Sturm sequences for two spins 2 in opposite fields

Two spins 2 with total Sᶻ = 0 have H = JS₁ᶻS₂ᶻ + b(S₁ᶻ − S₂ᶻ) + g(S₁⁺S₂⁻ + h.c.). Enclose the two lowest levels E₀ and E₁ for
  (a) J = 2, b = −6, g = 3
  (b) J = −2, b = −3, g = 3
  (c) J = −1, b = 8, g = 1
  (d) J = −2, b = −6, g = 3

Bounds are rounded outwards (lower ones down, upper ones up). Percentages come from the rounded numbers as printed, and are rounded up.

(a) In the states with S₁ᶻ = k − 2, for k = 0 to 4, H is tridiagonal, and the squared element from k to k + 1 is cₖ = g²(k + 1)²(4 − k)². The diagonal is d = (16, 10, 0, −14, −32), and c = (144, 324, 324, 144). With √c ≤ (12, 18, 18, 12), Gershgorin gives E₀ ≥ −44. Gaussian elimination writes H − E as a sum of squares, weighted by the pivots q₀ = d₀ − E and qₖ₊₁ = dₖ₊₁ − E − cₖ/qₖ. By Sylvester's law of inertia, as many are negative as there are levels below E. They are exact fractions, shown rounded:
E | pivots (rounded) | levels below E
−40.6 | 56.60, 48.06, 33.86, 17.03, 0.14 | 0
−40.5 | 56.50, 47.95, 33.74, 16.90, −0.02 | 1
−23.4 | 39.40, 29.75, 12.51, −16.50, 0.12 | 1
−23.3 | 39.30, 29.64, 12.37, −16.90, −0.18 | 2
So −40.6 < E₀ < −40.5 and −23.4 < E₁ < −23.3. E₁ − E₀ is 17.2 to within 0.6%.

(b) The diagonal is d = (20, 8, 0, −4, −4), and c = (144, 324, 324, 144). With √c ≤ (12, 18, 18, 12), Gershgorin gives E₀ ≥ −36.
E | pivots (rounded) | levels below E
−28 | 48.00, 33.00, 18.18, 6.18, 0.70 | 0
−27.9 | 47.90, 32.89, 18.05, 5.95, −0.30 | 1
−9.6 | 29.60, 12.74, −15.84, 26.05, 0.07 | 1
−9.5 | 29.50, 12.62, −16.18, 25.53, −0.14 | 2
So −28 < E₀ < −27.9 and −9.6 < E₁ < −9.5. E₁ − E₀ is 18.4 to within 0.6%.

(c) The diagonal is d = (−28, −15, 0, 17, 36), and c = (16, 36, 36, 16). With √c ≤ (4, 6, 6, 4), Gershgorin gives E₀ ≥ −32.
E | pivots (rounded) | levels below E
−29.3 | 1.30, 1.99, 11.23, 43.09, 64.93 | 0
−29.2 | 1.20, 0.87, −12.34, 49.12, 64.87 | 1
−16.1 | −11.90, 2.44, 1.37, 6.89, 49.78 | 1
−16 | −12.00, 2.33, 0.57, −30.00, 52.53 | 2
So −29.3 < E₀ < −29.2 and −16.1 < E₁ < −16. E₁ − E₀ is 13.2 to within 0.8%.

(d) The diagonal is d = (32, 14, 0, −10, −16), and c = (144, 324, 324, 144). With √c ≤ (12, 18, 18, 12), Gershgorin gives E₀ ≥ −40.
E | pivots (rounded) | levels below E
−32.1 | 64.10, 43.85, 24.71, 8.99, 0.08 | 0
−32 | 64.00, 43.75, 24.59, 8.83, −0.32 | 1
−15 | 47.00, 25.94, 2.51, −124.20, 0.16 | 1
−14.9 | 46.90, 25.83, 2.36, −132.61, −0.01 | 2
So −32.1 < E₀ < −32 and −15 < E₁ < −14.9. E₁ − E₀ is 17.1 to within 0.6%.